Is the ground state in a magnetic field rotationally symmetric?

(a) A particle in the plane has H = −∇² − BL + B²r²/4 + v, with L its angular momentum, B = 2 and v = r⁴/4 + 2/r. Let E(m) be its lowest energy with L = m. Without a field the ground state has m = 0. Prove or refute that it still has.
(b) As in (a), with v = r⁴/4 + 4/r.

Bounds are rounded outwards (lower ones down, upper ones up). Differences and percentages come from the rounded numbers as printed.

(a) For ψ = rᵐe^(imθ)f(r) with m ≥ 0, f is a radial function in 2m + 2 dimensions with V = v + B²r²/4 − mB, and E(−m) = E(m) + 2mB.

For m = 1, V = r⁴/4 + r² − 2 + 2/r. The state f = e^(−a²r²/2) has ⟨rⁿ⁺²⟩/⟨rⁿ⟩ = (n + 4)/(2a²) and ⟨r⟩ = 3√π/(4a), and kinetic energy 2a². So ⟨H⟩ = 2a² + 3/(2a⁴) + 2/a² − 2 + √π·a, which has a minimum near a = 1.12, and a = 7/6 gives E(1) ≤ 49/18 + 1944/2401 + 72/49 − 2 + 7√π/6 < 5.07.

For m = 0, V = r⁴/4 + r² + 2/r. For real W(r), integrating ‖ψ′ + Wψ‖² by parts gives H = A†A + U, with A = d/dr + W and U = V + div W − W², where div W = W′ + W/r (it is enough to treat ψ that vanish near r = 0). As A†A ≥ 0, E(0) ≥ inf U, and a number lies under U if the difference can be written with no negative term. With W = br + a, U = r⁴/4 + (1 − b²)r² − 2abr + 2b − a² + (a + 2)/r, and inf U is largest near a = −1.31 and b = 1.91. For W = 19r/10 − 13/10,
  div W = 19/5 − 13/(10r) and W² = 361r²/100 − 247r/50 + 169/100
  U = r⁴/4 − 261r²/100 + 247r/50 + 211/100 + 7/(10r)
  r(U − 53/10) = r⁵/4 − 261r³/100 + 247r²/50 − 319r/100 + 7/10 = (r − 1/2)²[(r − 3/2)²(r/4 + 1) + 3r/200 + 7/640] + (621/3200)(r − 5/6)² ≥ 0
so E(0) ≥ 53/10 = 5.3.

So the claim is false. Uncertified, the levels for m = 0 to 3 are 5.460, 4.956, 5.392 and 6.194. The proved E(0) − E(1) ≥ 5.3 − 5.07 = 0.23 is 46% of the numerical difference.

(b) For m = 1, V = r⁴/4 + r² − 2 + 4/r. The state f = e^(−a²r²/2) has ⟨rⁿ⁺²⟩/⟨rⁿ⟩ = (n + 4)/(2a²) and ⟨r⟩ = 3√π/(4a), and kinetic energy 2a². So ⟨H⟩ = 2a² + 3/(2a⁴) + 2/a² − 2 + 2√π·a, which has a minimum near a = 1.06, and a = 11/10 gives E(1) ≤ 121/50 + 15000/14641 + 200/121 − 2 + 11√π/5 < 7.00.

For m = 0, V = r⁴/4 + r² + 4/r. With W = br + a, U = r⁴/4 + (1 − b²)r² − 2abr + 2b − a² + (a + 4)/r, and inf U is largest near a = −2.00 and b = 2.19. For W = 21r/10 − 19/10,
  div W = 21/5 − 19/(10r) and W² = 441r²/100 − 399r/50 + 361/100
  U = r⁴/4 − 341r²/100 + 399r/50 + 59/100 + 21/(10r)
  r(U − 749/100) = r⁵/4 − 341r³/100 + 399r²/50 − 69r/10 + 21/10 = (r − 1)²[(r − 4/3)²(r/4 + 7/6) + r/150 + 4/675] + (2/25)(r − 1/2)² ≥ 0
so E(0) ≥ 749/100 = 7.49.

So the claim is false. Uncertified, the levels for m = 0 to 3 are 7.694, 6.762, 6.905 and 7.526. The proved E(0) − E(1) ≥ 7.49 − 7 = 0.49 is 53% of the numerical difference.